Levels of a spiked oscillator in two dimensions, bounded by its classical partition function

In the continuum in two dimensions, H = −∇² + V(r) (ħ = 1, mass ½), with V(r) = r² + 0.1/r⁶. Bound the lowest level E for |m| = 0, 1, 2, 3, 4, 8 and 10, from integrals of the Boltzmann factor e^(−tV). Errors, in brackets, are relative to the kinetic energy.

Bounds are rounded outwards (lower ones down, upper ones up). Errors come from the printed numbers, unless stated otherwise; those marked "under" are worst cases, rounded up.

Dividing out r^|m| makes each of these levels a ground state in D = 2 + 2|m| dimensions. There the classical partition function is Z = cJ/t^(D/2), with J = ∫r^(D−1) e^(−tV) dr and c = 2^(1−D)/Γ(D/2). Golden–Thompson gives e^(−tE) ≤ Z for every t (Symanzik's bound). One can instead bound the kinetic energy by the density's entropy (log-Sobolev), and then use Gibbs' variational principle. That raises the bound to E ≥ (D ln(e/2) − ln Z)/t, which is exact for an oscillator. For comparison, Hardy's inequality gives E ≥ min[V + 0.25(D − 2)²/r²]. From above, ψ = e^(−tV/2) has the energy ⟨V⟩ + 0.25t²⟨V′²⟩, where V′ = 2r − 0.6/r⁷. Integrals are enclosed in interval arithmetic, and errors are measured from the middle of a validated node count's interval.

For m = 0, D = 2, c = 1/2 and 3.731 < E < 3.732, with a kinetic energy near 1.34.
- Symanzik, at t = 1.5: J ≈ 0.1283 and ln Z ≈ −3.152, so E ≥ 2.10 (122%).
- Log-Sobolev, at t = 1.1: J ≈ 0.2371, so tE is at least about 0.614 + 2.228, and E ≥ 2.58 (86%). Numerically, Gibbs' step causes 25% of the unrounded error.
- The trial state, at t = 0.48: ⟨V⟩ ≈ 2.693 and ⟨V′²⟩ ≈ 33.333, so E ≤ 4.62 (66%).

The log-Sobolev bound in the other sectors:
|m| | c | t | J | ln Z | lower
1 | 1/8 | 1 | 0.4329 | −2.917 | 4.14 (16%)
2 | 1/64 | 1 | 0.96319 | −4.1964 | 6.037 (1.3%)
3 | 1/768 | 1 | 2.96757 | −5.55605 | 8.0108 (0.089%)
4 | 1/12288 | 1 | 11.95445 | −6.935275 | 10.00380 (0.0060%)
8 | 1/5284823040 | 1 | 20154.00492 | −12.476946669 | 18.00029741 (1.8×10⁻⁶%)
10 | 1/7610145177600 | 1 | 1814148.060 | −15.249376838 | 22.00013886 (under 6×10⁻⁷%)

The other two lower bounds, the trial state's upper bound, and the true level with its uncertified kinetic energy:
|m| | Hardy | Symanzik | trial state | E between | ⟨T⟩
1 | 2.08 (126%) | 3.14 (69%) | 4.81 (20%) | 4.430 and 4.431 | 1.87
2 | 4.01 (70%) | 4.48 (54%) | 6.20 (4.3%) | 6.0752 and 6.0753 | 2.93
3 | 6.00 (51%) | 5.90 (53%) | 8.038 (0.59%) | 8.01432 and 8.01433 | 3.98
4 | 8.00 (40%) | 7.36 (53%) | 10.0075 (0.068%) | 10.004101 and 10.004102 | 4.99
8 | 16.00 (22%) | 13.23 (53%) | 18.0002992 (0.000018%) | 18.00029757 and 18.00029758 | 9.00
10 | 20.0 (18%) | 16.1 (54%) | 22.00013899 (under 2×10⁻⁶%) | 22.0001388 and 22.0001389 | 11.0

Hardy beats Symanzik for |m| = 3, 4, 8 and 10, but never beats log-Sobolev here.